H₆⁵⁺ as a stretched octahedron: a two-sided bound from Temple's inequality, with the next level bounded by Sturmians

An electron moves around these fixed nuclei, with positions (x, y, z) in bohr:
  1: charge 1 at (1.27, 0, 0)
  2: charge 1 at (0, 1.27, 0)
  3: charge 1 at (−1.27, 0, 0)
  4: charge 1 at (0, −1.27, 0)
  5: charge 1 at (0, 0, 1.98)
  6: charge 1 at (0, 0, −1.98)
E is the ground-state energy. In atomic units, without the constant repulsion between the nuclei, H = −∇²/2 + V, where V is the sum over the nuclei of −(charge)/(distance from the nucleus). Write Δ for ∇².
A variational calculation with many Gaussians gives E ≈ −3.2708 (computed). It guides the search, but the proof does not rely on it. The task is to bound E from both sides, without a basis set. Proved bounds are rounded outwards at each step, and the window comes from the printed bounds.

Let E₁ be the next level among states that are even in x, y and z, as the lowest one is. On these states (H − E)(H − E₁) ≥ 0, as no level lies between. For a trial state with mean ⟨H⟩ < E₁ and variance σ² = ⟨H²⟩ − ⟨H⟩², that gives
  ⟨H⟩ − σ²/(E₁ − ⟨H⟩) ≤ E ≤ ⟨H⟩ (Temple's inequality).
E₁ may be replaced by a proved lower bound that is still above ⟨H⟩, but not by a variational estimate, which is too high. So first bound E₁ from below.

Let T = (k² − ∇²)/2. By the Birman–Schwinger principle, H has as many levels below −k²/2 as −kT⁻¹V has eigenvalues above k. For one nucleus of charge Z, that operator's eigenvalues are Z/n, and its eigenfunctions are the Sturmians of shell n, which are hydrogen-like orbitals that all have the exponent k. Keep the shells n ≤ N on each nucleus, and raise its other eigenvalues to Z/(N + 1). In the inner product ⟨f|T|g⟩, that gives
  −kT⁻¹V ≤ C + F,
where the number C is the sum of Z/(N + 1) over the nuclei, and F is the sum of Z(1/n − 1/(N + 1)) times the projection on each shell that is kept. F has finite rank, so its eigenvalues are those of a small matrix of the Sturmians' overlaps. These are polynomials times exponentials, such as (1 + kR) exp(−kR) for two 1s Sturmians a distance R apart. If C plus F's second largest eigenvalue on these states is at most k, then E₁ ≥ −k²/2. Each step tries one more shell on each group of nuclei, up to N = 3, and keeps the best if it gains enough. Here are the smallest such k, rounded up, as shells are added, where N is listed for the groups of nuclei {1, 2, 3, 4} and {5, 6}:
  N | size of the matrix | C | k | F's two largest eigenvalues | −k²/2, rounded down
  1, 1 | 3 | 3.000 | 3.5 | 0.515, 0.499 | −6.13
  2, 1 | 7 | 2.333 | 2.98 | 0.729, 0.638 | −4.45 (kept)
  1, 2 | 5 | 2.667 | 3.2 | 0.667, 0.524 | −5.12
  3, 1 | 15 | 2.000 | 2.73 | 0.954, 0.727 | −3.73
  2, 2 | 9 | 2.000 | 2.66 | 0.801, 0.659 | −3.54 (kept)
  3, 2 | 17 | 1.667 | 2.38 | 1.143, 0.713 | −2.84 (kept)
  2, 3 | 13 | 1.833 | 2.57 | 0.883, 0.733 | −3.31
  3, 3 | 21 | 1.500 | 2.27 | 1.300, 0.763 | −2.58 (kept)
At k = 2.27, the condition was verified in interval arithmetic, which proves E₁ ≥ −2.58.

Terms that are alike share a coefficient, and are written as sums:
  Σ is over all the nuclei
  Σ_A is over nuclei 1, 2, 3 and 4
  Σ_B is over nuclei 5 and 6
  Σ_K is over the pairs (1, 2), (1, 4), (2, 3) and (3, 4), 1.8 apart
  Σ_L is over the pairs (1, 5), (1, 6), (2, 5), (2, 6), (3, 5), (3, 6), (4, 5) and (4, 6), 2.4 apart
  Σ_M is over the pairs (1, 3) and (2, 4), 2.5 apart
  Σ_U is over the triples (1, 2, 5), (1, 2, 6), (1, 4, 5), (1, 4, 6), (2, 3, 5), (2, 3, 6), (3, 4, 5) and (3, 4, 6)
Inside a sum, a, b and d are the electron's distances from the first, second and third nucleus. So |∇a| = 1 and Δa = 2/a, and c = ∇a·∇b is the cosine of the angle between the directions to the two nuclei. Also r² = x² + y² + z².

Now take ψ = P, with P a combination of Slater-like functions, so that Hψ = VP − ΔP/2. The variance is the mean square of Hψ/ψ − ⟨H⟩, the deviation of the local energy. The tables of regions show where that is large, but do not steer the search. Each round scans a fixed list of functions, with exponents and constants sized from the variational calculation, skipping any that are nearly combinations of those in use. Of the candidates that do not raise ⟨H⟩ too far, it keeps the one that gives the least σ². The others shown are sampled afterwards, favouring a low σ² or ⟨H⟩ but leaving out near-ties with the one kept. These rounds are only computed, and the last state is then treated rigorously.

Using the computed E, draw an exponent at random near 0.9√(−2E), and round it. Start with equal orbitals on all the nuclei, P = Σ(exp(−2.2a)).
Then ⟨H⟩ ≈ −2.749 and σ² ≈ 4.9. Temple's correction is about 4.9/0.17 ≈ 29.

Round 1. The variance comes from these regions:
  region | probability | share of σ² | mean deviation there
  within 0.5 of nucleus 1, 2, 3 or 4 | 21% | 52% | 1.7
  within 0.5 of nucleus 5 or 6 | 9% | 32% | 2.5
  elsewhere | 70% | 16% | −0.8
Some of the candidates have these Laplacians:
  f = Σ_K(exp(−2a − 2b)), Δf = Σ_K((−4/a − 4/b + 8 + 8c) exp(−2a − 2b)).
  f = Σ_L((b² − a²) exp(−6b)), Δf = Σ_L((12a²/b − 36b − 36a² + 24ac + 36b²) exp(−6b)).
  f = Σ_K((a² − b²) exp(−4a) + (b² − a²) exp(−4b)), Δf = Σ_K((−24a + 8b²/a + 16a² − 16b² + 16bc) exp(−4a) + (8a²/b − 24b − 16a² + 16ac + 16b²) exp(−4b)).
  f = Σ_M((a + b) exp(−1.1a − 1.1b)), Δf = Σ_M((2/a − 2.2(a + b)/a + 2/b − 2.2(a + b)/b − 4.4(1 + c) + 2.42(1 + c)(a + b)) exp(−1.1a − 1.1b)).
With the coefficients that minimize σ² for each of the 90 candidates, the results include:
  function | its coefficient | ⟨H⟩ | σ²
  Σ_K(exp(−2a − 2b)) | 26 | −2.8586 | 4.20
  Σ_U((a + b + d) exp(−0.74a − 0.74b − 0.74d)) | 2.0 | −3.2251 | 0.0746
  Σ_L((b² − a²) exp(−6b)) | 0.014 | −2.8021 | 3.81
  Σ_K((a² − b²) exp(−4a) + (b² − a²) exp(−4b)) | 0.068 | −2.8689 | 2.64
  Σ_M((a + b) exp(−1.1a − 1.1b)) | 10 | −3.2652 | 0.0262
Keep Σ_M((a + b) exp(−1.1a − 1.1b)). Rounded, P = Σ(exp(−2.2a)) + 10 Σ_M((a + b) exp(−1.1a − 1.1b)).
Then ⟨H⟩ ≈ −3.265 and σ² ≈ 0.026. Temple's correction is about 0.026/0.69 ≈ 0.038.

Round 2. The variance comes from these regions:
  region | probability | share of σ² | mean deviation there
  within 0.5 of nucleus 1, 2, 3 or 4 | 11% | 20% | −0.19
  within 0.5 of nucleus 5 or 6 | 1% | 37% | 0.1
  in between | 87% | 39% | 0.02
  over 2 from every nucleus | 1% | 4% | 0.36
Some of the candidates have these Laplacians:
  f = Σ_L(exp(−2a − 2b)), Δf = Σ_L((−4/a − 4/b + 8 + 8c) exp(−2a − 2b)).
  f = Σ_A(a exp(−2.2a)), Δf = Σ_A((2/a − 8.8 + 4.84a) exp(−2.2a)).
  f = Σ_K(ab exp(−1.1a − 1.1b)), Δf = Σ_K((2a/b + 2b/a − 2.2a(2 + c) − 2.2b(2 + c) + 2c + 2.42ab(1 + c)) exp(−1.1a − 1.1b)).
  f = Σ_A(a² exp(−2.2a)), Δf = Σ_A((6 − 13.2a + 4.84a²) exp(−2.2a)).
With the coefficients that minimize σ² for each of the 89 candidates, the results include:
  function | its coefficient | ⟨H⟩ | σ²
  Σ_L(exp(−2a − 2b)) | 5.4 | −3.2663 | 0.0243
  Σ_A(a exp(−2.2a)) | −0.54 | −3.2663 | 0.0220
  Σ_K(ab exp(−1.1a − 1.1b)) | −1.8 | −3.2680 | 0.0109
  Σ_A(a² exp(−2.2a)) | −0.93 | −3.2691 | 0.0140
Keep Σ_K(ab exp(−1.1a − 1.1b)). Rounded, P = Σ(exp(−2.2a)) + 18 Σ_M((a + b) exp(−1.1a − 1.1b)) − 1.8 Σ_K(ab exp(−1.1a − 1.1b)).
Then ⟨H⟩ ≈ −3.268 and σ² ≈ 0.011. Temple's correction is about 0.011/0.69 ≈ 0.016.

Round 3. The variance comes from these regions:
  region | probability | share of σ² | mean deviation there
  within 0.5 of nucleus 1, 2, 3 or 4 | 12% | 6% | −0.06
  within 0.5 of nucleus 5 or 6 | 1% | 31% | −0.3
  elsewhere | 87% | 63% | 0.01
Some of the candidates have these Laplacians:
  f = Σ_L((a + b) exp(−1.1a − 1.1b)), Δf = Σ_L((2/a − 2.2(a + b)/a + 2/b − 2.2(a + b)/b − 4.4(1 + c) + 2.42(1 + c)(a + b)) exp(−1.1a − 1.1b)).
  f = Σ_K(exp(−3a − 3b)), Δf = Σ_K((−6/a − 6/b + 18 + 18c) exp(−3a − 3b)).
  f = Σ_M(exp(−1.1a − 1.1b)/(a + b)), Δf = Σ_M((−2.2/(a(a + b)) − 2.2/(b(a + b)) + 2.42(1 + c)/(a + b) − 2/(a(a + b)²) − 2/(b(a + b)²) + 4.4(1 + c)/(a + b)² + 4(1 + c)/(a + b)³) exp(−1.1a − 1.1b)).
  f = Σ_M((a + b)² exp(−1.1a − 1.1b)), Δf = Σ_M((4(a + b)/a − 2.2(a + b)²/a + 4(a + b)/b − 2.2(a + b)²/b + 4(1 + c) − 8.8(1 + c)(a + b) + 2.42(1 + c)(a + b)²) exp(−1.1a − 1.1b)).
  f = Σ_L(ab exp(−2a − 2b)), Δf = Σ_L((2a/b + 2b/a − 8a − 8b + 2c + 8ab − 4ac − 4bc + 8abc) exp(−2a − 2b)).
With the coefficients that minimize σ² for each of the 88 candidates, the results include:
  function | its coefficient | ⟨H⟩ | σ²
  Σ_L((a + b) exp(−1.1a − 1.1b)) | 1.0 | −3.2694 | 0.00566
  Σ_K(exp(−3a − 3b)) | 8.1 | −3.2680 | 0.0105
  Σ_M(exp(−1.1a − 1.1b)/(a + b)) | −7.6 | −3.2683 | 0.0101
  Σ_U((a + b + d) exp(−0.74a − 0.74b − 0.74d)) | 1.5 | −3.2697 | 0.00470
  Σ_M((a + b)² exp(−1.1a − 1.1b)) | 1.2 | −3.2684 | 0.00881
  Σ_L(ab exp(−2a − 2b)) | 7.0 | −3.2701 | 0.00597
Keep Σ_U((a + b + d) exp(−0.74a − 0.74b − 0.74d)). Rounded, P = Σ(exp(−2.2a)) + 16 Σ_M((a + b) exp(−1.1a − 1.1b)) − 3 Σ_K(ab exp(−1.1a − 1.1b)) + 1.5 Σ_U((a + b + d) exp(−0.74a − 0.74b − 0.74d)).
Then ⟨H⟩ ≈ −3.2697 and σ² ≈ 0.0047. Temple's correction is about 0.0047/0.69 ≈ 0.0068.

Round 4. The variance comes from these regions:
  region | probability | share of σ² | mean deviation there
  within 0.5 of nucleus 1, 2, 3 or 4 | 12% | 16% | −0.06
  within 0.5 of nucleus 5 or 6 | 1% | 18% | −0.16
  in between | 87% | 62% | 0.01
  over 2 from every nucleus | under 0.5% | 4% | −0.04
Some of the candidates have these Laplacians:
  f = Σ_M(ab exp(−1.1a − 1.1b)), Δf = Σ_M((2a/b + 2b/a − 2.2a(2 + c) − 2.2b(2 + c) + 2c + 2.42ab(1 + c)) exp(−1.1a − 1.1b)).
  f = Σ_A(exp(−4a)), Δf = Σ_A((16 − 8/a) exp(−4a)).
  f = Σ_K(exp(−1.1a − 1.1b)), Δf = Σ_K((−2.2/a − 2.2/b + 2.42(1 + c)) exp(−1.1a − 1.1b)).
  f = Σ_L(exp(−1.76a − 0.44b)), Δf = Σ_L((−3.52/a − 0.88/b + 0.1936(17 + 8c)) exp(−1.76a − 0.44b)).
  f = Σ_L((b − a) exp(−2.2b)), Δf = Σ_L((−2/a + 2/b − 8.8 + 4.4a/b − 4.84a + 4.84b + 4.4c) exp(−2.2b)).
With the coefficients that minimize σ² for each of the 86 candidates, the results include:
  function | its coefficient | ⟨H⟩ | σ²
  Σ_M(ab exp(−1.1a − 1.1b)) | −17 | −3.27033 | 0.00247
  Σ_A(exp(−4a)) | −0.11 | −3.26964 | 0.00427
  Σ_K(exp(−1.1a − 1.1b)) | 2.3 | −3.26997 | 0.00370
  Σ_L(exp(−1.76a − 0.44b)) | 0.24 | −3.26986 | 0.00460
  Σ_L((b − a) exp(−2.2b)) | 0.011 | −3.26987 | 0.00460
  Σ_M(exp(−1.1a − 1.1b)/(a + b)) | no gain (meaning under about 1%)
Keep Σ_M(ab exp(−1.1a − 1.1b)). Rounded, P = Σ(exp(−2.2a)) + 21 Σ_M((a + b) exp(−1.1a − 1.1b)) + 1.2 Σ_K(ab exp(−1.1a − 1.1b)) + 2.6 Σ_U((a + b + d) exp(−0.74a − 0.74b − 0.74d)) − 16.7 Σ_M(ab exp(−1.1a − 1.1b)).
Then ⟨H⟩ ≈ −3.2703 and σ² ≈ 0.0025. Temple's correction is about 0.0025/0.69 ≈ 0.0036.

Round 5. The variance comes from these regions:
  region | probability | share of σ² | mean deviation there
  within 0.5 of nucleus 1, 2, 3 or 4 | 12% | 19% | −0.01
  within 0.5 of nucleus 5 or 6 | 1% | 21% | −0.17
  in between | 87% | 59% | 0.003
  over 2 from every nucleus | under 0.5% | 1% | 0.03
Some of the candidates have these Laplacians:
  f = r² exp(−2.2√(1 + r²)), Δf = (6 + 4.84r⁴/(1 + r²) + 2.2r⁴/((1 + r²)√(1 + r²)) − 15.4r²/√(1 + r²)) exp(−2.2√(1 + r²)).
  f = Σ_B(exp(−4a)), Δf = Σ_B((16 − 8/a) exp(−4a)).
  f = Σ_L(ab exp(−3a − 3b)), Δf = Σ_L((2a/b + 2b/a − 6a(2 + c) − 6b(2 + c) + 2c + 18ab(1 + c)) exp(−3a − 3b)).
  f = Σ_B(a² exp(−2.2a)), Δf = Σ_B((6 − 13.2a + 4.84a²) exp(−2.2a)).
With the coefficients that minimize σ² for each of the 85 candidates, the results include:
  function | its coefficient | ⟨H⟩ | σ²
  r² exp(−2.2√(1 + r²)) | −2.1 | −3.27035 | 0.00226
  Σ_B(exp(−4a)) | no gain
  Σ_L(ab exp(−3a − 3b)) | 55 | −3.27060 | 0.00162
  Σ_B(a² exp(−2.2a)) | −0.58 | −3.27048 | 0.00185
Keep Σ_L(ab exp(−3a − 3b)). Rounded, P = Σ(exp(−2.2a)) + 17 Σ_M((a + b) exp(−1.1a − 1.1b)) + 1.21 Σ_K(ab exp(−1.1a − 1.1b)) + 1.61 Σ_U((a + b + d) exp(−0.74a − 0.74b − 0.74d)) − 12.6 Σ_M(ab exp(−1.1a − 1.1b)) + 55 Σ_L(ab exp(−3a − 3b)).
Then ⟨H⟩ ≈ −3.2706 and σ² ≈ 0.0017. Temple's correction is about 0.0017/0.69 ≈ 0.0025.
One more round still finds a gain, but only five rounds were planned, so stop here.

For the last state kept, integration with interval arithmetic on boxes, with separate bounds at the nuclei and far away, gives −3.27082 ≤ ⟨H⟩ ≤ −3.27042 and σ² ≤ 0.00168. Temple's correction is at most 0.00168/0.690 ≤ 0.00244, which proves −3.27326 ≤ E ≤ −3.27042, a window of 0.0028.